Spectral gap of a quantum graph with 14 vertices and 22 wires

The wires are AB, AC, AD, BE, BG, CF, CM, DG, DK, DM, EH, EK, FG, FJ, GK, HI, HM, IJ, IK, JL, LM, LN of length 1. The Hamiltonian is −d²/dx², with ψ continuous and outgoing slopes that add up to zero at each vertex, so λ₁ = 0. Bound the gap λ₂. How far does it fall when a wire is cut at its midpoint?

Bounds are rounded outwards (lower ones down, upper ones up). Percentages and ratios come from the printed bounds.

Cutting LN disconnects the graph, so rearrangement compares it only with an interval of the same length 22 (Nicaise): λ₂ ≥ π²/484 ≥ 0.0203.

From above, take ψ linear on each wire, with A = −3, B = −4, C = 0, D = −2, E = −3, F = 1, G = −3, H = 0, I = 1, J = 5, K = −3, L = 9, M = 2, N = 12.

wire | ℓ | ∫ψ′² | ∫ψ | ∫ψ²
AB | 1 | 1 | −7/2 | 37/3
AC | 1 | 9 | −3/2 | 3
AD | 1 | 1 | −5/2 | 19/3
BE | 1 | 1 | −7/2 | 37/3
BG | 1 | 1 | −7/2 | 37/3
CF | 1 | 1 | 1/2 | 1/3
CM | 1 | 4 | 1 | 4/3
DG | 1 | 1 | −5/2 | 19/3
DK | 1 | 1 | −5/2 | 19/3
DM | 1 | 16 | 0 | 4/3
EH | 1 | 9 | −3/2 | 3
EK | 1 | 0 | −3 | 9
FG | 1 | 16 | −1 | 7/3
FJ | 1 | 16 | 3 | 31/3
GK | 1 | 0 | −3 | 9
HI | 1 | 1 | 1/2 | 1/3
HM | 1 | 4 | 1 | 4/3
IJ | 1 | 16 | 3 | 31/3
IK | 1 | 16 | −1 | 7/3
JL | 1 | 16 | 7 | 151/3
LM | 1 | 49 | 11/2 | 103/3
LN | 1 | 9 | 21/2 | 111
all | 22 | 188 | 3 | 917/3

With its mean removed, λ₂ ≤ 188/(917/3 − 3²/22) = 12408/20147 ≤ 0.6159.

On all such functions, ∫ψ′² − 0.6∫ψ² has the diagonal (2.4, 2.4, 2.4, 3.2, 2.4, 2.4, 3.2, 2.4, 2.4, 2.4, 3.2, 2.4, 3.2, 0.8) and the off-diagonals −1.1 for ℓ = 1. Of its pivots 2.40, 1.90, 1.76, 2.33, 1.65, 1.61, −0.753, 2.51, 1.92, 2.72, 7.31, 1.72, 2.81, 0.020, one is negative, so these functions' gap exceeds 0.6. The rest of a general ψ vanishes at the vertices, adds its energy without a cross term, and costs at least π². By Cauchy–Schwarz, 1/λ₂ ≤ 1/0.6 + 1/π², so λ₂ ≥ 0.5656. Dividing the wires into equal elements, the same two arguments give:

length | nodes | lower | upper | width/upper | time
1 | 14 | 0.574 | 0.610 | 5.9% | 1 ms
1/2 | 36 | 0.5796 | 0.5883 | 1.5% | 2 ms
1/4 | 80 | 0.5808 | 0.5830 | 0.38% | 4 ms
1/8 | 168 | 0.58111 | 0.58165 | 0.093% | 20 ms

On a wire of length ℓ, a solution of energy k² is fixed by its end values, which allows an exact count. The number of levels below k² is Σ⌊kℓ/π⌋ plus the number of negative Gaussian pivots of the vertex matrix with diagonal Σ cot kℓ and off-diagonals −1/sin kℓ.

Here every kℓ is below π, so only the pivots count.

k | pivots, A to N | count
0.76237 | 3.14, 2.47, 2.29, 3.03, 2.13, 2.08, −1.20, 3.16, 2.48, 3.35, 9.12, 2.24, 3.62, 6.0×10⁻⁶ | 1
0.76238 | 3.14, 2.47, 2.29, 3.03, 2.13, 2.08, −1.20, 3.16, 2.48, 3.35, 9.12, 2.24, 3.62, −4.0×10⁻⁵ | 2

The count alone gives 0.581208 ≤ λ₂ ≤ 0.581224, and its lower bound is 29 times the first one.

A cut only removes a constraint, so it cannot raise λ₂. The same count is repeated for each wire that lies on a loop.

cut | trial ψ at its vertices | new λ₂ ≥ | new λ₂ ≤ | change of midpoint
LM | 9, 2 | 0.28299 | 0.28300 | −51%
DM | −2, 2 | 0.44322 | 0.44323 | −24%
FG | 1, −3 | 0.44115 | 0.44116 | −24%
FJ | 1, 5 | 0.40517 | 0.40518 | −30%
IJ | 1, 5 | 0.40522 | 0.40523 | −30%
IK | 1, −3 | 0.45676 | 0.45677 | −21%
JL | 5, 9 | 0.35886 | 0.35887 | −38%
AC | −3, 0 | 0.47629 | 0.47630 | −18%
EH | −3, 0 | 0.46916 | 0.46917 | −19%
CM | 0, 2 | 0.50245 | 0.50246 | −14%
HM | 0, 2 | 0.47385 | 0.47386 | −18%
AB | −3, −4 | 0.54640 | 0.54641 | −6.0%
AD | −3, −2 | 0.57012 | 0.57013 | −1.9%
BE | −4, −3 | 0.53895 | 0.53896 | −7.3%
BG | −4, −3 | 0.55482 | 0.55483 | −4.5%
CF | 0, 1 | 0.55933 | 0.55934 | −3.8%
DG | −2, −3 | 0.57712 | 0.57713 | −0.70%
DK | −2, −3 | 0.57926 | 0.57927 | −0.34%
HI | 0, 1 | 0.56074 | 0.56075 | −3.5%
EK | −3, −3 | 0.57494 | 0.57495 | −1.1%
GK | −3, −3 | 0.58004 | 0.58005 | −0.20%

Among these, the largest fall is 51%, for LM.